One electron on the bare nuclei of C₃H₇O₂P (SMILES O=C(O)CCP)

The 13 nuclei of C₃H₇O₂P are fixed by this idealized Z-matrix, in bohr and degrees:
O1
C2 O1 2.3
O3 C2 2.55 O1 121
C4 C2 2.85 O1 127 O3 180
C5 C4 2.9 C2 111 O1 0
P6 C5 3.5 C4 112 C2 180
H7 O3 1.85 C2 104 O1 0
H8 C4 2.05 C2 108 O1 125
H9 C4 2.05 C2 108 O1 −120
H10 C5 2.05 C4 110 C2 60
H11 C5 2.05 C4 110 C2 −60
H12 P6 2.65 C5 97 C4 170
H13 P6 2.65 C5 97 C4 75
One nonrelativistic electron in ℝ³ has H = −½Δ − Σ Zᵢ/rᵢ in atomic units. We enclose the deepest levels of this ion, C₃H₇O₂P⁵⁵⁺.

Bounds are rounded outwards (lower ones down, upper ones up). Percentages come from the printed numbers.

Near a nucleus Z, the other 12 attract by Φ + U₁ + U₂ + …, where the multipole Uₗ has the angular mean square (Mₗrˡ)²/(2l+1), so M₁ is the field. Its 1s level should be near e = −Z²/2 − Φ. Distances are shown rounded, but all sums use them unrounded.
O1: Φ = 6/2.3 + 8/4.22 + 6/4.62 + 6/5.34 + 15/8.82 + 1/4.19 + 1/5.91 + 1/5.87 + 2×1/5.26 + 1/9.72 + 1/9.46 ≈ 9.793, so e ≈ −41.793. The fields, 1.1 from C2, 0.45 from O3, 0.28 from C4, 0.21 from C5 and 8 more, combine to M₁ = 2.09; M₂ = 0.594 and M₃ = 0.222.
O3: Φ = 8/4.22 + 6/2.55 + 6/4.48 + 6/7.01 + 15/9.80 + 1/1.85 + 1/4.88 + 1/4.95 + 2×1/7.57 + 1/11.6 + 1/10.1 ≈ 9.371, so e ≈ −41.371. The fields, 0.92 from C2, 0.45 from O1, 0.30 from C4, 0.29 from H7 and 8 more, combine to M₁ = 1.83; M₂ = 0.471 and M₃ = 0.196.
P6: Φ = 8/8.82 + 6/7.89 + 8/9.80 + 6/5.32 + 6/3.5 + 1/11.3 + 1/5.74 + 1/5.67 + 2×1/4.57 + 2×1/2.65 ≈ 6.959, so e ≈ −119.459. The fields, 0.49 from C5, 0.21 from C4, 0.14 from H12, 0.14 from H13 and 8 more, combine to M₁ = 1.06; M₂ = 0.169 and M₃ = 0.063.

Cutting space into disjoint balls and their exterior, with Neumann conditions, lowers every level. For a nucleus alone in a ball of radius d, the slopes of hydrogen's regular s and p solutions at Zd give floors, in units of Z²: P (d = 1) has its first two levels above −0.501×225 and −0.126×225; O (d = 0.7) has its first two levels above −0.503×64 and −0.181×64; C (d = 0.7) has no level under −0.522×36; H (d = 0.5) has no level under −3.056. In P6's ball the others attract by at most Σ Z/(distance − 1) ≈ 8/7.82 + 6/6.89 + 8/8.80 + 6/4.32 + 6/2.5 + 1/10.3 + 1/4.74 + 1/4.67 + 2×1/3.57 + 2×1/1.65, which rounds up to 8.9. The exterior's potential is harmonic, so it is lowest on some ball's surface. For each ball, here are that attraction, the floors under its first two levels, and the floor under the potential on its surface.
ball | others | first | second | surface
O1 | 12.1 | −44.3 | −23.7 | −23.6
C2 | 17.4 | −36.2 | – | −26.0
O3 | 11.6 | −43.8 | −23.2 | −23.1
C4 | 15.6 | −34.4 | – | −24.2
C5 | 15.3 | −34.1 | – | −23.9
P6 | 8.9 | −121.7 | −37.3 | −23.9
H9 (the worst H) | 14.8 | −17.9 | – | −16.8
So at most 3 levels lie under ρ = −37.3, set by P6's second level, and the ground energy is at least −121.7, against −1568 for the united atom. The balls tried give no ρ a full hartree above the 1s levels of C, so those aren't enclosed.

With that count, Temple's lower bound lies about σ²/(−37.3 − e) under the energy of a trial function with variance σ². A plain 1s has σ² ≈ M₁²/Z² + 9M₂²/2Z⁴ + 45M₃²/Z⁶. The factor 1 + Σ Uₗ(1/(lZ²) + r/((l+1)Z)), over l ≤ L, cancels those multipoles and gains about 9M₁²/4Z⁴ + 15M₂²/2Z⁶ + 525M₃²/8Z⁸.
O1: σ² ≈ 2.09²/64 + 0.594²/910 + 0.222²/5825 ≈ 0.069, and with every remainder bounded it is at most 0.069, costing 0.069/4.49 = 0.015. Polarizing gains 0.0024 + 1.0×10⁻⁵ + 1.9×10⁻⁷, and leaves σ² ≤ 0.00061, 6.0×10⁻⁵, 4.7×10⁻⁵ for L = 1, 2, 3.
O3: σ² ≈ 1.83²/64 + 0.471²/910 + 0.196²/5825 ≈ 0.053, and with every remainder bounded it is at most 0.053, costing 0.053/4.07 = 0.013. Polarizing gains 0.0018 + 6.3×10⁻⁶ + 1.5×10⁻⁷, and leaves σ² ≤ 0.00038, 3.7×10⁻⁵, 2.8×10⁻⁵ for L = 1, 2, 3.
P6: σ² ≈ 1.06²/225 + 0.169²/11250 + 0.063²/253125 ≈ 0.0050, and with every remainder bounded it is at most 0.0050, costing 0.0050/82.2 = 6.1×10⁻⁵. Polarizing gains 5.0×10⁻⁵ + 1.9×10⁻⁸ + 1.0×10⁻¹⁰, and leaves σ² ≤ 2.9×10⁻⁶, 3.5×10⁻⁸, 1.8×10⁻⁸ for L = 1, 2, 3.

Lehmann's method treats the 3 functions together: if (H−λ)(H−ρ) is negative on the span of m of them, m levels lie between λ and ρ. Terms between sites are bounded by Cauchy–Schwarz. This and Ritz's upper bounds take 0.4 s of interval arithmetic. The table has each level's enclosure without polarization, its widths before rounding as L grows, and the best enclosure.
level | near | L=0 | widths at L=1, 2, 3 | best | width/Φ
1 | P6 | [−119.458744, −119.458682] | 3×10⁻⁸, 4×10⁻¹⁰, 2×10⁻¹⁰ | [−119.458732438, −119.458732436] | 3×10⁻⁸%
2 | O1 | [−41.809, −41.792] | 0.0001, 1×10⁻⁵, 9×10⁻⁶ | [−41.795408, −41.795398] | 0.0001%
3 | O3 | [−41.384, −41.370] | 9×10⁻⁵, 8×10⁻⁶, 6×10⁻⁶ | [−41.372530, −41.372523] | 7×10⁻⁵%

The O levels spread over at least 0.422, from O1 up to O3. To more digits O1's e is in [−41.7929740, −41.7929739], so level 2 lies between 0.00242 and 0.00244 below it. The balls' −121.7 was 1.9% too low.